The best order of 5 unequal line charges on a ring

5 classical particles move on a circle of radius 1: 2 of kind A (charge q = 1), 2 of kind B (charge q = 2) and 1 of kind C (charge q = 9). A pair at chord distance r adds −qq′ ln r. Find the order in the ground state, and enclose its energy E₀.

Bounds, including the cost of other orders, are rounded outwards (lower ones down, upper ones up), and the closest rival's energy down and its slack up. Percentages come from the printed bounds.

Clusters first. Each pair is best off diametrically opposite, which gives AA 1 × (−0.6931), AB 4 × (−1.3863), AC 2 × (−6.2383), BB 1 × (−2.7726), BC 2 × (−12.4766). So E₀ ≥ −46.45. The sum of a triple's three such pair energies has the minimum (certified as below) AAB −2.807 (×2), AAC −11.878 (×1), ABB −4.499 (×2), ABC −17.882 (×4), BBC −23.796 (×1). Each pair lies in 3 triples, and dividing the total by 3 gives E₀ ≥ −40.61. The 5 clusters of 4, divided by 3, give −36.56.

In a fixed cyclic order a pair's angle θ stays between 0 and 2π, and with r = 2 sin(θ/2) its energy has a second derivative of at least (1/4)qq′. Under shifts δ with Σqδ = 0, the pairs' Taylor terms ½ × (1/4)qq′(δ − δ′)² add up to (15/8)Σqδ², as Σq = 15. So trial angles with net torques G (per radian) bound their whole order by E ≥ E_trial − Σ (2/15)G²/q. Take ABBAC at 0, 46, 101, 147, 253 degrees. For each later particle, a row gives the distance, the pair energy and the torque on that particle, each calculated from the angles.
A₁ | 0.781, 0.49318, 2.3559 | 1.543, −0.86778, 0.8243 | 1.918, −0.65109, 0.1481 | 1.608, −4.27332, −3.3298
B₂ | 0.923, 0.31835, 3.842 | 1.543, −0.86778, 0.8243 | 1.945, −11.97231, −2.1607
B₃ | 0.781, 0.49318, 2.3559 | 1.941, −11.93387, 2.244
A₄ | 1.597, −4.21467, 3.391
particle | G | slack
A₁ | 0.0015 | 3.0×10⁻⁷
B₂ | −0.1497 | 0.0015
B₃ | 0.0664 | 0.00029
A₄ | −0.0627 | 0.00052
C₅ | 0.1445 | 0.00031
The rows' pair energies sum to −5.29901 − 12.52174 − 11.44069 − 4.21467. The minimum for ABBAC is therefore in [−33.4788, −33.4761].

trial for ABBAC | lower | upper | gap/(Σ_pairs qq′)
equal spacing | −36.6 | −30.5 | 9.1%
equilibrium rounded to 5° | −33.483 | −33.459 | 0.036%
equilibrium rounded to 1° | −33.4788 | −33.4761 | 0.0040%
equilibrium rounded to 0.1° | −33.477440 | −33.477418 | 3.3×10⁻⁵%
Here Σ_pairs qq′ = 67. Measured from the final upper bound, the cluster bounds leave 19%, 11% and 4.6%.

The closest rival, ABABC, taken at 0, 45, 88, 132, 253, has the torques −0.047, 0.012, −0.011, −0.064, 0.111, so it can't go below its energy less its slack, −33.4251 − 0.0008 = −33.4259. Certifying all 4 orders (up to rotation and reflection) at their equilibria, in interval arithmetic, took under 0.01 s.
rank | order | spacings, each to the nearest degree | E, at least
1 | ABBAC | 46, 56, 46, 107, 107 | −33.477428
2 | ABABC | 45, 43, 44, 121, 107 | −33.4256
3 | AABBC | 33, 43, 57, 122, 106 | −33.4254
4 | AABCB | 31, 43, 121, 121, 43 | −33.363
The first equilibrium's energy is at most −33.477427. So −33.477428 ≤ E₀ ≤ −33.477427, and the ground state is ABBAC. Any inequivalent order costs at least 0.051 more, about 0.076% of Σ_pairs qq′.